Three bosons in a tilted box with a barrier, in one dimension

Three bosons (ħ = m = 1) move in the continuum between hard walls at x = ±5, in the potential v(x) = 0.1x + 0.5χ[0.25, 0.75], where χ is 1 on its interval and 0 elsewhere. They have the Rydberg-dressed repulsion w(r) = 1/[1 + r⁶]. E is the lowest level, and E′ the second level.

Bounds, including those on one-particle levels, are rounded outwards (lower ones down, upper ones up). Gaps come from the printed numbers.

The lowest one-particle levels are:
orbital | free wavenumber | energy to first order in v | certified at least
1 | (1/10)π | 0.049 + 0.049 | −0.095
2 | (1/5)π | 0.197 + 0.005 | 0.256
3 | (3/10)π | 0.444 + 0.039 | 0.478
Dropping w gives E ≥ −3 × 0.095 = −0.285.

A preliminary trial state gives E ≤ 0.54. Bazley's inequality w ≥ P[P(w + c)⁻¹P]⁻¹P − c holds for any projection P and shift c > 0. If P keeps the orbital products with energy under the cutoff 0.54 + 3c, all others stay at or above 0.54, and a finite matrix gives the bound. Projected singly, the pairs in the orbitals (1,1,1), even or odd under exchange, would trade means for harmonic means:
pair | number | ⟨w⟩ | 1/⟨1/(w + 0.05)⟩ − 0.05
(1,1) even | 3 | 0.491 | 0.104
First order is about −0.285 + 3 × 0.491 ≈ 1.188. The cutoff 0.69 keeps six states and gives 0.166. The best trial state's main configurations in the first eight orbitals have these uncertified weights.
orbitals | energy | in that matrix's lowest state | in the best trial state
(1,1,2) | −2 × 0.095 + 0.256 = 0.066 | 0.2347 | 0.4181
(1,1,3) | −2 × 0.095 + 0.478 = 0.288 | 0.0317 | 0.2786
(1,1,1) | −3 × 0.095 = −0.285 | 0.7108 | 0.1914
(2,2,2) | 3 × 0.256 = 0.768 | left out | 0.0401
(1,2,3) | −0.095 + 0.256 + 0.478 = 0.639 | 0.0141 | 0.0229
(3,3,3) | 3 × 0.478 = 1.434 | left out | 0.0066
(2,3,3) | 0.256 + 2 × 0.478 = 1.212 | left out | 0.0060
all others | – | 0.0087 | 0.0363

Rayleigh–Ritz gives upper bounds, and gaps are relative to w's effect, 0.817.
c | cutoff | states | lower | upper | gap | time
0.05 | 0.69 | 6 | 0.16 | 0.64 | 59% | 50 ms
0.3 | 1.44 | 16 | 0.43 | 0.58 | 18% | 50 ms
1 | 3.54 | 54 | 0.522 | 0.535 | 1.6% | 50 ms
2 | 6.54 | 141 | 0.5297 | 0.5320 | 0.28% | 70 ms
5 | 15.54 | 507 | 0.53114 | 0.53182 | 0.083% | 0.23 s
10 | 30.54 | 1384 | 0.531610 | 0.531647 | 0.0045% | 1.8 s
So 0.531610 ≤ E ≤ 0.531647. The trial state has ⟨Σw⟩ ≈ 0.355 and largest natural occupations 2.397, 0.439, 0.138, 0.021.

The same method encloses the other states.
state | bound without w | main orbitals and weight | lower | upper | minus E
second level | 0.066 | (1,1,1), 38% | 0.790804 | 0.790850 | [0.259157, 0.259240]
third level | 0.288 | (1,2,3), 40% | 1.026417 | 1.026461 | [0.494770, 0.494851]

Other repulsions give:
w | E | E′ − E
0.1/[1 + r⁶] | [−0.14397, −0.14393] | [0.32048, 0.32055]
0.25/[1 + r⁶] | [0.03889, 0.03902] | [0.26721, 0.26743]
0.5/[1 + r⁶] | [0.27101, 0.27136] | [0.21171, 0.21236]
1.5/[1 + r⁶] | [0.66686, 0.66783] | [0.34357, 0.34604]